Temple–Kato bounds from the top down for a well between two plateaus

(a) A particle on the line has H = −d²/dx² + V with V = 20 tanh⁴x − 9 tanh³x (ħ²/2m = 1). E₀ < E₁ < … are its levels. Starting from a crude lower bound on E₂, enclose E₁ and then E₀.
(b) As in (a), with V = 36 tanh⁴x − 9 tanh³x.

Bounds are rounded outwards (lower ones down, upper ones up), and energy variances are rounded up. Gaps and percentages come from the rounded numbers as printed.

(a) Put t = tanh x ∈ (−1, 1), so that t′ = 1 − t² and V = 20t⁴ − 9t³, which tends to 29 on the left and 11 on the right.

Let E₂ mean the edge of the continuum if there is no third level. The Rosen–Morse potential V₀ = 20t² − 24t/5 has levels eₙ = 20 − (4 − n)² − (144/25)/(4 − n)² while 4 − n > 2√15/5, and a continuum from 76/5. Since
  V − V₀ + 23/4 = 20t⁴ − 9t³ − 20t² + 24t/5 + 23/4 = (t + 5/8)²[20(t − 17/20)² + 9/80] + (1/8)(t − 39/80)² + 1629/51200 ≥ 0
min–max gives E₂ ≥ 364/25 − 23/4 = 881/100 > 26/3.

Write η for a state's mean energy and σ² for its variance. For χ = (t − 1/4)φ with φ = e^x·(sech x)^(5/2), (H − 6)χ = (20t⁵ − 14t⁴ − 27t³/2 + 147t²/16 + 5t/4 − 7/8)φ. Averaging over the normalized φ², (n + 5)⟨tⁿ⁺¹⟩ = n⟨tⁿ⁻¹⟩ + 2⟨tⁿ⟩, so ⟨t⟩ = 2/5, ⟨t²⟩ = 3/10, ⟨t³⟩ = 1/5, ⟨t⁴⟩ = 13/80, ⟨t⁵⟩ = 1/8, ⟨t⁶⟩ = 17/160, ⟨t⁷⟩ = 7/80, ⟨t⁸⟩ = 49/640, ⟨t⁹⟩ = 21/320 and ⟨t¹⁰⟩ = 15/256. Then
  ‖χ‖² = ⟨t² − t/2 + 1/16⟩ = 3/10 − 1/5 + 1/16 = 13/80
  (χ, (H − 6)χ) = ⟨20t⁶ − 19t⁵ − 10t⁴ + 201t³/16 − 67t²/64 − 19t/16 + 7/32⟩ = 17/8 − 19/8 − 13/8 + 201/80 − 201/640 − 19/40 + 7/32 = 43/640
  ‖(H − 6)χ‖² = ⟨400t¹⁰ − 560t⁹ − 344t⁸ + 1491t⁷/2 − 25t⁶ − 5089t⁵/16 + 19241t⁴/256 + 1491t³/32 − 929t²/64 − 35t/16 + 49/64⟩ = 375/16 − 147/4 − 2107/80 + 10437/160 − 85/32 − 5089/128 + 250133/20480 + 1491/160 − 2787/640 − 7/8 + 49/64 = 4821/20480
so η₁ = 6 + (43/640)/(13/80) = 667/104 and σ₁² = (4821/20480)/(13/80) − (43/104)² < 1.28. As (H − E₁)(H − 26/3) ≥ 0, E₁ ≥ 667/104 − 1.28/(26/3 − 667/104) > 5.845.

Now E₁ ≥ 23/4 serves in Temple's inequality for the lowest level. For ψ = φ = e^(x/2) sech³x, (H − 11/4)ψ = (20t⁴ − 9t³ − 12t² + 3t)φ. Averaging over the normalized φ², (n + 6)⟨tⁿ⁺¹⟩ = n⟨tⁿ⁻¹⟩ + ⟨tⁿ⟩, so ⟨t⟩ = 1/6, ⟨t²⟩ = 1/6, ⟨t³⟩ = 1/16, ⟨t⁴⟩ = 1/16, ⟨t⁵⟩ = 1/32, ⟨t⁶⟩ = 1/32, ⟨t⁷⟩ = 7/384 and ⟨t⁸⟩ = 7/384. Then
  (ψ, (H − 11/4)ψ) = ⟨20t⁴ − 9t³ − 12t² + 3t⟩ = 5/4 − 9/16 − 2 + 1/2 = −13/16
  ‖(H − 11/4)ψ‖² = ⟨400t⁸ − 360t⁷ − 399t⁶ + 336t⁵ + 90t⁴ − 72t³ + 9t²⟩ = 175/24 − 105/16 − 399/32 + 21/2 + 45/8 − 9/2 + 3/2 = 133/96
so η = 11/4 − 13/16 = 31/16 and σ² = 133/96 − (13/16)² = 557/768. Thus E₀ ≥ 31/16 − (557/768)/(23/4 − 31/16) = 1279/732 > 1.747.

Since E₀ ≤ 31/16, also (H − 31/16)(H − E₁) ≥ 0, and χ gives Kato's E₁ ≤ 667/104 + 1.28/(667/104 − 31/16) < 6.700.

So 1.747 ≤ E₀ ≤ 1.938, a gap of 9.6% of the zero-point energy (1.98). Numerically (uncertified) E₀ ≈ 1.8946. On the same scale the lower bound misses it by 7.5%, and the upper by 2.2%. The interval 5.845 ≤ E₁ ≤ 6.700, around the numerical 6.3258, is 19% of the numerical spacing.

(b) Put t = tanh x ∈ (−1, 1), so that t′ = 1 − t² and V = 36t⁴ − 9t³, which tends to 45 on the left and 27 on the right.

The Rosen–Morse potential V₀ = 238t²/9 − 28t/9 has levels eₙ = 238/9 − (14/3 − n)² − (196/81)/(14/3 − n)² while 14/3 − n > √14/3, and a continuum from 70/3. Since
  V − V₀ + 16/3 = 36t⁴ − 9t³ − 238t²/9 + 28t/9 + 16/3 = 36(t² − t/8 − 3/8)² + (1 − t)(t/144 + 13/48) ≥ 0
min–max gives E₂ ≥ 2735/144 − 16/3 = 1967/144 > 27/2.

For χ = (t − 1/6)φ with φ = e^(x/2) (sech x)^(7/2), (H − 9)χ = (36t⁵ − 15t⁴ − 93t³/4 + 57t²/8 + 8t/3 − 1/24)φ. Averaging over the normalized φ², (n + 7)⟨tⁿ⁺¹⟩ = n⟨tⁿ⁻¹⟩ + ⟨tⁿ⟩, so ⟨t⟩ = 1/7, ⟨t²⟩ = 1/7, ⟨t³⟩ = 1/21, ⟨t⁴⟩ = 1/21, ⟨t⁵⟩ = 5/231, ⟨t⁶⟩ = 5/231, ⟨t⁷⟩ = 5/429, ⟨t⁸⟩ = 5/429, ⟨t⁹⟩ = 1/143 and ⟨t¹⁰⟩ = 1/143. Then
  ‖χ‖² = ⟨t² − t/3 + 1/36⟩ = 1/7 − 1/21 + 1/36 = 31/252
  (χ, (H − 9)χ) = ⟨36t⁶ − 21t⁵ − 83t⁴/4 + 11t³ + 71t²/48 − 35t/72 + 1/144⟩ = 60/77 − 5/11 − 83/84 + 11/21 + 71/336 − 5/72 + 1/144 = 17/1848
  ‖(H − 9)χ‖² = ⟨1296t¹⁰ − 1080t⁹ − 1449t⁸ + 2421t⁷/2 + 8301t⁶/16 − 6629t⁵/16 − 4607t⁴/64 + 639t³/16 + 1877t²/288 − 2t/9 + 1/576⟩ = 1296/143 − 1080/143 − 2415/143 + 4035/286 + 13835/1232 − 4735/528 − 4607/1344 + 213/112 + 1877/2016 − 2/63 + 1/576 = 803/2184
so η₁ = 9 + (17/1848)/(31/252) = 6189/682 and σ₁² = (803/2184)/(31/252) − (51/682)² < 2.99. As (H − E₁)(H − 27/2) ≥ 0, E₁ ≥ 6189/682 − 2.99/(27/2 − 6189/682) > 8.399.

Now E₁ ≥ 25/3 serves in Temple's inequality for the lowest level. For ψ = φ = e^(x/2) sech⁴x, (H − 15/4)ψ = (36t⁴ − 9t³ − 20t² + 4t)φ. Averaging over the normalized φ², (n + 8)⟨tⁿ⁺¹⟩ = n⟨tⁿ⁻¹⟩ + ⟨tⁿ⟩, so ⟨t⟩ = 1/8, ⟨t²⟩ = 1/8, ⟨t³⟩ = 3/80, ⟨t⁴⟩ = 3/80, ⟨t⁵⟩ = 1/64, ⟨t⁶⟩ = 1/64, ⟨t⁷⟩ = 1/128 and ⟨t⁸⟩ = 1/128. Then
  (ψ, (H − 15/4)ψ) = ⟨36t⁴ − 9t³ − 20t² + 4t⟩ = 27/20 − 27/80 − 5/2 + 1/2 = −79/80
  ‖(H − 15/4)ψ‖² = ⟨1296t⁸ − 648t⁷ − 1359t⁶ + 648t⁵ + 328t⁴ − 160t³ + 16t²⟩ = 81/8 − 81/16 − 1359/64 + 81/8 + 123/10 − 6 + 2 = 721/320
so η = 15/4 − 79/80 = 221/80 and σ² = 721/320 − (79/80)² = 8179/6400. Thus E₀ ≥ 221/80 − (8179/6400)/(25/3 − 221/80) = 13547/5348 > 2.533.

Since E₀ ≤ 221/80, also (H − 221/80)(H − E₁) ≥ 0, and χ gives Kato's E₁ ≤ 6189/682 + 2.99/(6189/682 − 221/80) < 9.549.

So 2.533 ≤ E₀ ≤ 2.763, a gap of 8.5% of the zero-point energy (2.72). Numerically (uncertified) E₀ ≈ 2.7007. On the same scale the lower bound misses it by 6.2%, and the upper by 2.3%. The interval 8.399 ≤ E₁ ≤ 9.549, around the numerical 9.1244, is 18% of the numerical spacing. Note that η₁ ≈ 9.0748 lies below E₁, so it is no upper bound.